When does the finite-range well (1 − r²)/r^(3/2) first bind in the s wave? Pointwise and averaged bounds

Take H = −∇² − g v(r) (ħ = 1, mass ½) in the continuum in three dimensions, with v(r) = (1 − r²)/r^(3/2) for r < 1 and v = 0 beyond. Bound states with ℓ = 0 appear at g = g₁, g₂, …. Write the radial function at zero energy as f, and bound g₁ by iterating from f₀ = 1 − r/2. Compare the start 1 − r⁴/5, and the case of ℓ = 1.

Bounds are rounded outwards (lower ones down, upper ones up), and Temple's parameter ρ is rounded down. Errors and gaps come from the printed numbers.

Let h = Gf be the bounded solution of −h″ − 2h′/r = v f on r ≤ 1 with h′(1) = −h(1), which joins on to the radial function 1/r outside. G has a positive kernel and eigenvalues 1/gⱼ, so g₁ lies between the extremes of f/Gf for any positive f (Collatz–Wielandt). Put fₙ₊₁ = Gfₙ.

v f₀ = 1/r^(3/2) − 1/(2√r) − √r + r^(3/2)/2
f₁ = 148/105 − 4√r/3 + 2r^(3/2)/15 + 4r^(5/2)/35 − 2r^(7/2)/63
f₀/f₁ has its minimum 1/(148/105) = 105/148 ≈ 0.70946 at r = 0, and has its maximum (1/2)/(92/315) = 315/184 ≈ 1.7120 at r = 1.
v f₁ = 148/(105r^(3/2)) − 4/(3r) + 2/15 − 148√r/105 + 152r/105 − 52r²/315 − 4r³/35 + 2r⁴/63
f₂ = 6673/4725 − 592√r/315 + 2r/3 − r²/45 + 592r^(5/2)/3675 − 38r³/315 + 13r⁴/1575 + 2r⁵/525 − r⁶/1323
f₁/f₂ has its minimum (148/105)/(6673/4725) = 6660/6673 ≈ 0.99805 at r = 0, and has its maximum (92/315)/(842/3675) = 1610/1263 ≈ 1.2747 at r = 1.
v f₂ = 6673/(4725r^(3/2)) − 592/(315r) + 2/(3√r) − 6778√r/4725 + 22496r/11025 − 248r^(3/2)/315 + 16r^(5/2)/525 − 592r³/3675 + 28r^(7/2)/225 − 298r^(9/2)/33075 − 2r^(11/2)/525 + r^(13/2)/1323
f₃ = 509132336/402026625 − 26692√r/14175 + 296r/315 − 8r^(3/2)/45 + 27112r^(5/2)/165375 − 5624r³/33075 + 992r^(7/2)/19845 − 64r^(9/2)/51975 + 296r⁵/55125 − 112r^(11/2)/32175 + 1192r^(13/2)/6449625 + 8r^(15/2)/133875 − 4r^(17/2)/427329
f₂/f₃ has its minimum (6673/4725)/(509132336/402026625) ≈ 1.1152 at r = 0, and has its maximum (842/3675)/(4355561416/22915517625) ≈ 1.2054 at r = 1. Then f₄ is found in the same way, but not written out.

G is symmetric, so aᵢ₊ⱼ = ∫₀¹ r² v fᵢ fⱼ dr depends only on i + j, and each aₖ/aₖ₊₁ is a Rayleigh quotient above g₁.
a₀ = 2/3 − 2/5 − 3/14 + 2/9 − 1/22 = 794/3465 ≈ 0.2291486
a₁ = 48833/264600 ≈ 0.1845540, a₀/a₁ = 666960/537163 ≈ 1.241634
a₂ ≈ 0.1540811, a₁/a₂ ≈ 1.197772
a₃ ≈ 0.1299064, a₂/a₃ ≈ 1.186093
a₄ ≈ 0.1098382, a₃/a₄ ≈ 1.182707

Temple's inequality needs a number ρ ≤ g₂. Here Tr G = ∫₀¹ r v dr = 8/5 = 1.6, so g₁ ≤ a₁/a₂ ≤ 1.198 gives g₂ ≥ 1/(8/5 − 1/1.198) ≥ 1.3. Likewise Tr G² = 256/315 ≈ 0.81270 gives g₂ ≥ 2.93. With ρ = 2.93, g₁ ≥ (ρaₖ₊₁ − aₖ)/(ρaₖ₊₂ − aₖ₊₁) if the numerator is positive, and k = 0 gives about 0.311595/0.266904. The row for fₙ gives the extremes of fₙ₋₁/fₙ, and then Temple's lower and Rayleigh's upper bound from the unrounded moments up to a₂ₙ, each pair with its relative gap.

iterate | least ratio | greatest | gap/g₁ | Temple | Rayleigh | gap/g₁
f₁ | 0.70 | 1.72 | 86% | 1.167 | 1.198 | 2.6%
f₂ | 0.99 | 1.275 | 24% | 1.18041 | 1.1828 | 0.20%
f₃ | 1.115 | 1.206 | 7.7% | 1.181170 | 1.18139 | 0.019%
f₄ | 1.158 | 1.1882 | 2.6% | 1.1812359 | 1.181256 | 0.0017%

A validated node count gives 1.1812426 < g₁ < 1.1812427, and g₂ ≈ 3.819. Measured from the middle of that interval, the last step divided the least ratio's error by 2.9 and Rayleigh's by 11. Knowing g₂ ≥ 3.81 would raise Temple's bound at f₂ to 1.181183, and cut its error from 0.070% to 0.0050%.

Starting instead from f₀ = 1 − r⁴/5:
v f₀ = 1/r^(3/2) − √r − r^(5/2)/5 + r^(9/2)/5
f₁ = 928/585 − 4√r/3 + 4r^(5/2)/35 + 4r^(9/2)/495 − 4r^(13/2)/975
f₀/f₁ has its minimum 1/(928/585) = 585/928 ≈ 0.63039 at r = 0, and has its maximum (4/5)/(2144/5775) = 1155/536 ≈ 2.1549 at r = 1.
v f₁ = 928/(585r^(3/2)) − 4/(3r) − 928√r/585 + 152r/105 − 368r³/3465 − 392r⁵/32175 + 4r⁷/975
f₂ = 86528/51975 − 3712√r/1755 + 2r/3 + 3712r^(5/2)/20475 − 38r³/315 + 184r⁵/51975 + 7r⁷/32175 − 2r⁹/43875
f₁/f₂ has its minimum (928/585)/(86528/51975) = 33495/35152 ≈ 0.95286 at r = 0, and has its maximum (2144/5775)/(24319/86625) = 32160/24319 ≈ 1.3224 at r = 1.
a₀ = 2/3 − 2/7 − 4/55 + 4/75 + 2/475 − 2/575 = 304768/841225 ≈ 0.3622907
a₁ = 1138/4125 ≈ 0.2758788, a₀/a₁ = 2285760/1740571 ≈ 1.313224
a₂ ≈ 0.2272237, a₁/a₂ ≈ 1.214129
So a₁/a₂ gives g₁ ≤ 1.215, an error of 2.9% instead of 1.4%, and f₁/f₂ lies between 0.95 and 1.33, a gap of 32% instead of 24%.

For ℓ = 1, the radial function is r f, −h″ − 4h′/r = v f with h′(1) = −3h(1), and aᵢ₊ⱼ = ∫₀¹ r⁴ v fᵢ fⱼ dr. From f₀ = 1 − 3r/4:
v f₀ = 1/r^(3/2) − 3/(4√r) − √r + 3r^(3/2)/4
f₁ = 46/105 − 4√r/7 + r^(3/2)/9 + 4r^(5/2)/55 − 3r^(7/2)/91
f₀/f₁ has its minimum 1/(46/105) = 105/46 ≈ 2.2826 at r = 0, and has its maximum (1/4)/(158/9009) = 9009/632 ≈ 14.255 at r = 1.
v f₁ = 46/(105r^(3/2)) − 4/(7r) + 1/9 − 46√r/105 + 248r/385 − 118r²/819 − 4r³/55 + 3r⁴/91
f₂ = 159787/1351350 − 184√r/735 + r/7 − r²/90 + 184r^(5/2)/5775 − 124r³/3465 + 59r⁴/11466 + r⁵/550 − r⁶/1638
f₁/f₂ has its minimum (46/105)/(159787/1351350) = 592020/159787 ≈ 3.7051 at r = 0, and has its maximum (158/9009)/(3929/1891890) = 33180/3929 ≈ 8.4449 at r = 1.
a₀ = 2/7 − 1/3 − 7/88 + 3/13 − 3/40 = 859/30030 ≈ 0.02860473
a₁ = 3701/1009008 ≈ 0.003667959, a₀/a₁ = 144312/18505 ≈ 7.798541
a₂ ≈ 0.00052100074, a₁/a₂ ≈ 7.040218
a₃ ≈ 0.000077296176, a₂/a₃ ≈ 6.740317
a₄ ≈ 0.000011703661, a₃/a₄ ≈ 6.604444
Tr G³ = 3596/800415 ≈ 0.0044927 and g₁ ≤ a₁/a₂ ≤ 7.041 allow ρ = 8.5. Temple's quotient at f₂ is about 0.000136017/0.0000221849, so the moments give 6.13 ≤ g₁ ≤ 6.61, while f₁/f₂ lies between 3.70 and 8.45. These gaps are 7.4% and 73% of the node count's g₁ ≈ 6.469.